Freezing one spin at a time: a lower bound for a C₁₂H₁₂ hydrocarbon with one heptagon in the Hubbard model

The molecule is C₁₂H₁₂, with the SMILES C=CC=CC=C1C=CC=CC=C1. Its 12 carbons, numbered in that order, have one π orbital each, and the 12 bonds are 1–2–…–12 and 6–12. The Hamiltonian is H = −t Σ hᵢⱼ + U Σ nᵢ↑nᵢ↓, where hᵢⱼ = Σσ (c†ᵢσ cⱼσ + h.c.) hops along a bond. Here t = 1 and U = 1, so energies are in units of t.

We bound E₀, the lowest energy of this finite lattice model with 12 π electrons, from below using only 12×12 matrices.

Bounds are rounded outwards (lower ones down, upper ones up), unless marked “about”. Gaps and percentages come from the printed numbers.

The Hückel levels are −2.146, −1.751, −1.434, −1.247, −0.883, −0.110, 0.445, 0.518, 1.066, 1.666, 1.802 and 2.073, so 12 free electrons close a shell below a gap of 0.555. Minimizing the one-body part and the interaction separately gives about −15.14. From above, the best determinant found gives −12.116 and a Lanczos vector of spin 0 over 853,776 determinants gives E₀ ≤ −12.335, a correlation energy of 0.219.

Every multiplet has a state with six electrons of each spin. Write H = H↑ + H↓, where H↑ has the up spins' one-body terms and half of the interaction. The down electrons don't move in H↑ (a Falicov–Kimball model), so its minimum is found by freezing them on six atoms, raising those by 0.5, and filling the lowest six levels. H↓ has the same minimum. There are 924 patterns, in 508 symmetry classes, and all were bounded in interval arithmetic in 0.03 s. These are the lowest eight and the highest two. A bond is cut if just one of its ends holds a frozen electron.

frozen on | equivalent patterns | bonds cut | moving electrons there | energy ≥
{2, 4, 6, 7, 9, 11} | 2 | 11 | 2.26 | −6.2992
{2, 4, 6, 8, 9, 11} | 2 | 11 | 2.29 | −6.2877
{2, 4, 7, 8, 10, 12} | 2 | 10 | 2.35 | −6.2761
{4, 6, 7, 8, 9, 11} | 2 | 7 | 2.40 | −6.2743
{2, 4, 7, 8, 9, 11} | 2 | 8 | 2.37 | −6.2726
{2, 4, 6, 7, 9, 12} | 2 | 9 | 2.37 | −6.2718
{2, 4, 7, 9, 10, 12} | 1 | 10 | 2.37 | −6.2709
{2, 6, 7, 8, 9, 11} | 2 | 7 | 2.41 | −6.2688
{1, 2, 3, 4, 5, 8} | 2 | 3 | 2.91 | −6.0317
{1, 2, 3, 4, 5, 6} | 1 | 2 | 3.04 | −6.0030

With {2, 4, 6, 7, 9, 11} frozen, the filled levels are −1.872, −1.521, −1.190, −1.017, −0.640 and −0.060, and the next is 0.656. No pattern cuts more than its 11 bonds. Before rounding, the filled levels add up to the table's first energy, so E₀ ≥ 2×(−6.2992) = −12.5984. That closes 91% of the distance from −15.14 to the upper bound and leaves 120% of the correlation energy.

Nothing yet makes the frozen and the moving electrons share one density, as the two spins do at Sᶻ = 0 in any multiplet. Adding Σ wᵢ(nᵢ↑ − nᵢ↓) to H↑ and subtracting it from H↓ leaves H unchanged, and keeps the halves mirror images. A moving electron now pays wᵢ and a frozen one −wᵢ. The table gives mean densities per spin and atom for the pattern above, each rounded on its own, and tuned values of w, with w₁ = 0.

equivalent atoms | frozen | moving | trial state | w
1 | 0 | 0.71 | 0.54 | 0
2 | 1 | 0.40 | 0.51 | −0.03
3 | 0 | 0.67 | 0.55 | 0
4 | 1 | 0.38 | 0.51 | −0.02
5 | 0 | 0.67 | 0.57 | 0
6 | 1 | 0.40 | 0.49 | −0.03
7, 12 | 1/2 | 0.47 | 0.46 | −0.09
8, 11 | 1/2 | 0.46 | 0.48 | −0.08
9, 10 | 1/2 | 0.46 | 0.47 | −0.09

lowest patterns now | bonds cut | filled levels' sum ≥ | Σw over the pattern | energy ≥
{1, 3, 5, 6, 7, 9} | 8 | −6.4468 | −0.21 | −6.2368
{1, 3, 4, 5, 7, 9} | 7 | −6.4364 | −0.2 | −6.2364
{1, 3, 5, 7, 9, 11} | 11 | −6.4944 | −0.26 | −6.2344
{1, 3, 4, 5, 6, 7} | 4 | −6.3729 | −0.14 | −6.2329
{2, 4, 6, 7, 9, 11} | 11 | −6.5722 | −0.34 | −6.2322
{1, 2, 3, 5, 7, 9} | 7 | −6.4410 | −0.21 | −6.2310

So E₀ ≥ 2×(−6.2368) = −12.4736, and the gap shrinks by 47%, to 63% of the correlation energy. For other U and electron numbers N the same steps give:

U | N | a lowest pattern at w = 0 | bonds cut | E₀ ≥ | with tuned w | E₀ ≤ (determinant)
−4 | 12 | {1, 3, 5, 7, 9, 11} | 11 | −31.772 | −31.738 | −29.280
0.5 | 12 | {2, 4, 6, 7, 9, 11} | 11 | −13.798 | −13.727 | −13.627
2 | 12 | {2, 4, 6, 7, 9, 11} | 11 | −10.586 | −10.482 | −9.120
4 | 12 | {2, 4, 6, 7, 9, 11} | 11 | −7.772 | −7.745 | −5.271
8 | 12 | {2, 4, 6, 7, 9, 11} | 11 | −4.844 | −4.841 | −2.722
16 | 12 | {2, 4, 6, 7, 9, 11} | 11 | −2.650 | −2.650 | −1.371
1 | 10 | {1, 3, 5, 7, 12} | 9 | −13.245 | −13.067 | −12.820
1 | 14 | {2, 3, 4, 5, 6, 8, 11} | 7 | −10.741 | −10.578 | −10.192